Stretching zero-point energy of 2,3-dibromopropene

Consider the 8 bonds of 2,3-dibromopropene (SMILES C=C(Br)CBr), with the dihedral C–C–C–Br near 110°, leaving out all other motion: 1 is C–Br (1.914 Å, a = 1.61 Å⁻¹); 2 is C–C (1.336 Å, a = 1.86 Å⁻¹); 3 is C–C (1.491 Å, a = 1.8 Å⁻¹); 4 is C–Br (1.981 Å, a = 1.6 Å⁻¹); 5 is C–H (1.091 Å, a = 1.91 Å⁻¹); 6 is C–H (1.094 Å, a = 1.92 Å⁻¹); 7 is C–H (1.097 Å, a = 1.95 Å⁻¹); 8 is C–H (1.097 Å, a = 1.95 Å⁻¹). With Δrᵢ a bond's extension and aᵢ its Morse parameter, let xᵢ = aᵢΔrᵢ ∈ ℝ, pᵢ = −i∂/∂xᵢ and yᵢ = 1 − exp(−xᵢ). Wilson's kinetic matrix and B3LYP/def2-SVP force constants, rounded and without couplings under 0.4%, give symmetric matrices g and f. In cm⁻¹, H = p·gp + y·fy, with

p·gp = 4.2p₁² + 9.72p₂² + 9.1p₃² + 4.14p₄² + 66.1p₅² + 66.8p₆² + 68.9(p₇² + p₈²) − 4.2p₁p₂ − 3.5(p₁p₃ + p₃p₈) − 5.3(p₂p₃ + p₂p₅) − 5p₂p₆ − 3.2p₃p₄ − 3.7(p₃p₇ + p₇p₈) − 2.3p₄p₇ − 2.4p₄p₈ − 4.8p₅p₆,
y·fy = 28700y₁² + 70800y₂² + 37900y₃² + 23900y₄² + 39400y₅² + 38200y₆² + 36000y₇² + 35900y₈² + 6600y₁y₂ + 4400y₁y₃ + 290y₁y₄ + 4700y₂y₃ − 1300y₂y₄ + 490y₂y₅ + 750y₂y₆ + 5900y₃y₄ + 1000y₃y₇ + 560y₃y₈ + 780y₄y₇ + 540y₄y₈.

Bound its lowest eigenvalue E. All claims are about this model, not about experiment.

Bounds, including any figure marked "at least", are rounded outwards (lower ones down, upper ones up); within lower bounds, ε and d·η/2 are rounded up, and the bonds' energies down. The percentages below come from the printed numbers.

Uncoupled, each bond would be a Morse oscillator with energy √(gᵢᵢfᵢᵢ) − gᵢᵢ/4, in all 346.139 + 827.134 + 584.998 + 313.522 + 1597.272 + 1580.723 + 1557.704 + 1555.515 = 8363.007. Since |2gᵢⱼpᵢpⱼ| ≤ ε(gᵢᵢpᵢ² + gⱼⱼpⱼ²) for ε = |gᵢⱼ|/√(gᵢᵢgⱼⱼ), and likewise for f, paying for the cross terms leaves the shares (0.387, 0.185, 0.029, 0.598, 0.858, 0.864, 0.83, 0.831) of the gᵢᵢ and (0.853, 0.851, 0.766, 0.855, 0.995, 0.992, 0.972, 0.982) of the fᵢᵢ. So E ≥ 199.07 + 328.7 + 87.46 + 224.3 + 1476.91 + 1464.45 + 1400.3 + 1406.42 = 6587.61, and with one quantum in bond 3 the next level is at least 6762.14.

Completing a square with any vector field F(x) gives p·gp ≥ div F − F·g⁻¹F. Take F = N(y − η) for a matrix N with diagonal d, so that div F = Σdᵢ(1 − yᵢ), and put η = f⁻¹d/2. What remains is a quadratic form, and

E ≥ tr N − d·η/2 whenever f − Nᵀg⁻¹N ⪰ 0.

For N = diag(164.3, 455, 280.4, 196.9, 1500.5, 1490.8, 1470.4, 1467.1) that matrix has the pivots 19800, 39500, 23600, 13000, 4000, 2360, 2740, 2.98, and E ≥ 7025.4 − 60.27. The choice N = √(gf) makes the matrix vanish. Its trace is half the sum of the harmonic frequencies 540.1, 632.5, 1120.0, 1671.5, 3105.7, 3159.9, 3189.7, 3271.4, which before their rounding is at least 8345.34. It has d = (317.94, 809.28, 560.48, 303.11, 1612.34, 1596.04, 1574.13, 1572.03) and η = (0.00446, 0.00518, 0.00597, 0.00512, 0.0204, 0.0208, 0.0217, 0.0218), whose unrounded values give d·η/2 ≤ 72.60.

From above, take the product of exp(−bᵢ(1 − mᵢ)xᵢ + bᵢyᵢ), with b = (82.66, 85.35, 64.54, 75.98, 24.41, 23.91, 22.86, 22.83) and means ⟨y⟩ = m = (0.00493, 0.00529, 0.00627, 0.00532, 0.0204, 0.0209, 0.0217, 0.0218). Its energy is 4145.58 (kinetic) + 4145.67 (variances) + 73.07 (m·fm). Ritz's method multiplies it by polynomials in y. Each distance below is to the best opposite bound, 8272.74 or 8273.11, relative to the anharmonic correction 72.60.

method | bound | distance | time
N diagonal | ≥ 6965.13 | 1800% | 40 ms
N on bonds that meet (32 entries) | ≥ 8241.8 | 43% | 70 ms
N full (64 entries) | ≥ 8272.74 | 0.51% | 30 ms
degree 0 (1 function) | ≤ 8364.4 | 126% | 50 ms
degree 2 (45 functions) | ≤ 8281.7 | 12% | 60 ms
degree 4 (495 functions) | ≤ 8274.0 | 1.7% | 100 ms
degree 6 (3003 functions) | ≤ 8273.11 | 0.51% | 200 ms

Temple's inequality cannot start, since 6762.14 is 1510 below the trial energy. So 8272.74 ≤ E ≤ 8273.11 for 2,3-dibromopropene, and the uncoupled value is too high by at least 89.

Forcing some entries of N to zero, and maximizing its trace again, shows what the 5 kinds of pair with the largest |NᵢⱼNⱼᵢ| are worth; the loss is the fall in the lower bound. Couplings are relative to the geometric mean of the diagonal, and the correlation of the y's is the Ritz state's.

pairs | bonds | in g | in f | correlation | loss
(2,3) | C–C, C–C | −0.282 | 0.045 | −0.167 | 170
(1,2) | C–Br, C–C | −0.329 | 0.073 | −0.200 | 160
(1,3) | C–Br, C–C | −0.283 | 0.067 | −0.197 | 120
(2,5) | C–C, C–H | −0.105 | 0.005 | −0.053 | 88
(2,6) | C–C, C–H | −0.098 | 0.007 | −0.051 | 77

For other masses, recalculate the full N, and the Ritz value at degree 6 with b and m adapted to the new g. A deuteron on bond 5 makes g₅₅ = 35.61 and 7848.22 ≤ E ≤ 7848.60. A deuteron on bond 6 makes g₆₆ = 35.99 and 7852.96 ≤ E ≤ 7853.34. A deuteron on bond 7 makes g₇₇ = 37.12 and 7859.45 ≤ E ≤ 7859.83. A deuteron on bond 8 makes g₈₈ = 37.12 and 7860.19 ≤ E ≤ 7860.57. In this model deuterium therefore prefers bond 5 (C–H), by at least 4.3 cm⁻¹.

Gaps and ratios use the printed bounds unless stated. Intermediate decimals and uncertified values are each rounded from full precision. The final lower bound is that of the full N, kept to eight decimals.